Ground-state bootstrap of coupled anharmonic modes

On the whole of ℝ³, with ħ = 1, H = ½(p_x² + p_y² + p_z²) + V and
  V = 0.5x⁴ + y² + y⁴ − 0.5z² + z⁴ + 0.25x²y² + xz − 0.5y²z².
Bound the ground energy E₀ on both sides.

Bounds, including derived ones, are rounded outwards (lower ones down, upper ones up). Widths, growth factors and percentages come from the printed numbers, and keep two significant digits.

The ground state is invariant under y → −y and (x, z) → (−x, −z). The partial derivatives of V are
  V_x = 2x³ + 0.5xy² + z
  V_y = 0.5x²y + 4y³ − yz² + 2y
  V_z = −y²z + 4z³ + x − z
Stationarity, ⟨[H, O]⟩ = 0, gives
  O = xp_x: ⟨p_x²⟩ = 2⟨x⁴⟩ + 0.5⟨x²y²⟩ + ⟨xz⟩
  O = yp_y: ⟨p_y²⟩ = 0.5⟨x²y²⟩ + 4⟨y⁴⟩ − ⟨y²z²⟩ + 2⟨y²⟩
  O = zp_z: ⟨p_z²⟩ = −⟨y²z²⟩ + 4⟨z⁴⟩ + ⟨xz⟩ − ⟨z²⟩
  O = xp_z − zp_x: −2⟨x³z⟩ − 1.5⟨xy²z⟩ + 4⟨xz³⟩ + ⟨x²⟩ − ⟨xz⟩ − ⟨z²⟩ = 0
So E₀ = ⟨ε⟩, with ε = 1.5x⁴ + 0.75x²y² + 3y⁴ − 1.5y²z² + 3z⁴ + 2xz + 2y² − z².

Every state has ⟨O†O⟩ ≥ 0, and the ground state also has ⟨O†[H, O]⟩ ≥ 0, as O cannot lower its energy. For O = ∂_x + W, with a polynomial W, these are ⟨P⟩ ≥ 0 and ⟨N⟩ ≥ 0, where
  P = xV_x + W² − W_x, N = ½V_xx − 2WV_x + 0.5|∇W|², and likewise in the other variables.

From below:
  O = ∂_x + 1.1x + 0.5z: P₁ = 2x⁴ + 0.5x²y² + 1.21x² + 2.1xz + 0.25z² − 1.1
  O = ∂_y + 1.7y: P₂ = 0.5x²y² + 4y⁴ − y²z² + 4.89y² − 1.7
  O = ∂_z + 0.5x + z: P₃ = −y²z² + 4z⁴ + 0.25x² + 2xz − 1
  ε − 0.5P₁ − 0.5P₂ − 0.5P₃ = 0.5x⁴ + 0.25x²y² + y⁴ − 0.5y²z² + z⁴ − 0.73x² − 0.05xz − 0.445y² − 1.125z² + 1.9
This equals 1.18 + vᵀGv, where the positive pivots of G's Gaussian elimination show that it is a sum of squares:
  v = (z², y², xz, x², 1), G = [1, −0.25, 0, −0.02, −0.5625; −0.25, 1, 0, 0.125, −0.2225; 0, 0, 0.04, 0, −0.025; −0.02, 0.125, 0, 0.5, −0.365; −0.5625, −0.2225, −0.025, −0.365, 0.72], pivots ≈ 1.0, 0.94, 0.040, 0.48, 0.023
Hence E₀ ≥ 1.18.

From above:
  O = ∂_x + 2.2x + 0.1z: N₄ = −8.8x⁴ − 0.4x³z − 2.2x²y² − 0.1xy²z + 3x² − 4.4xz + 0.25y² − 0.2z² + 2.425
  O = ∂_y + 2.5y: N₅ = −2.5x²y² − 20y⁴ + 5y²z² + 0.25x² − 4y² − 0.5z² + 4.125
  O = ∂_z + 0.1x + 3z: N₆ = 0.2xy²z − 0.8xz³ + 6y²z² − 24z⁴ − 0.2x² − 5.8xz − 0.5y² + 12z² + 4.005
  −ε − 0.23N₄ − 0.23N₅ − 0.15N₆ = 0.524x⁴ + 0.092x³z + 0.331x²y² − 0.007xy²z + 0.12xz³ + 1.6y⁴ − 0.55y²z² + 0.6z⁴ − 0.7175x² − 0.118xz − 1.0625y² − 0.639z² − 2.10725
This equals −2.8 + vᵀGv:
  v = (z², y², xz, x², 1), G = [0.6, −0.275, 0.06, −0.02, −0.3195; −0.275, 1.6, −0.0035, 0.1655, −0.53125; 0.06, −0.0035, 0.04, 0.046, −0.059; −0.02, 0.1655, 0.046, 0.524, −0.35875; −0.3195, −0.53125, −0.059, −0.35875, 0.69275], pivots ≈ 0.60, 1.5, 0.034, 0.45, 0.032
Hence E₀ ≤ 2.8.

Give weight 1 to x, y and z and weight 2 to each momentum. Both conditions, for all O up to a total weight, and stationarity, for products of two such O, form a semidefinite program in the moments. Its least and greatest ⟨H⟩ bound E₀, and its duals are checked exactly. The width between the bounds is relative to the zero-point energy, E₀ − min V ≈ 2.28.

constraints | free moments | lower | upper | width | seconds
⟨V⟩ with position moments only | 13 | −0.3751 | none | — | 0.03
weight 2, without ⟨O†[H, O]⟩ ≥ 0 | 12 | 1.25 | none | — | 0.05
weight 2 (13 operators) | 12 | 1.25 | 2.73 | 0.65 | 0.05
weight 3 (32 operators) | 32 | 1.8997 | 2.009 | 0.048 | 0.1
weight 4 (71 operators) | 65 | 1.908747 | 1.9114 | 0.0012 | 1
weight 5 (140 operators) | 129 | 1.90881984 | 1.9088293 | 4.1×10⁻⁶ | 8
weight 6 (259 operators) | 225 | 1.90882023 | 1.90882031 | 3.5×10⁻⁸ | 70

Trial states give E₀ ≤ 1.954 (Hartree product) and E₀ ≤ 1.90882025 (24 oscillator states a variable). The bootstrap's upper bound passes the first at weight 4.

With constraints left out at weight 4, each bound's distance from the opposite end of the best interval, [1.90882023, 1.90882025], grows by the factor in brackets:

restriction | lower | upper
momenta appear in no product | 1.891 (×240) | 2.67 (×300)
no product of two momenta | 1.90828 (×7.4) | 1.9120 (×1.2)
no O above weight 2 mixes variables | 1.9045 (×59) | 1.938 (×11)
⟨O†O⟩ only to weight 3 | 1.9017 (×97) | 1.954 (×18)
no O of weight 4 acts on y | 1.9077 (×15) | 1.935 (×10)

The same constraints bound other means. The further columns are uncertified.

mean of | certified at weight 4 | a loose optimum at weight 2, without ⟨O†[H, O]⟩ ≥ 0 | Hartree product state
x² | [0.3776, 0.3795] | 0.6045 | 0.35
y² | [0.23741, 0.23770] | 0.30 | 0.24
z² | [0.3570, 0.3603] | 0.64 | 0.34
x²y² | [0.08825, 0.08902] | 0.18 | 0.084
y²z² | [0.0872, 0.0883] | 0.19 | 0.080
xz | [−0.0909, −0.0886] | −0.29 | 0 within 10⁻⁴
x⁴ | [0.3825, 0.3841] | 0.3654 | 0.34
p_x² | [0.7205, 0.7218] | 0.53 | 0.72

The loose optimum has ⟨x⁴⟩/⟨x²⟩² = 1.00, as if |x| took a single value, while the true ratio is in [2.655, 2.694]. The variance of x is at least 0.377, so the dipole sum rule makes its polarizability at least 4 × 0.377² ≥ 0.568. A Gaussian with variances 0.34, 0.23 and 0.31 gives E₀ ≤ 1.9937, above the best upper bound by 3.7% of the zero-point energy.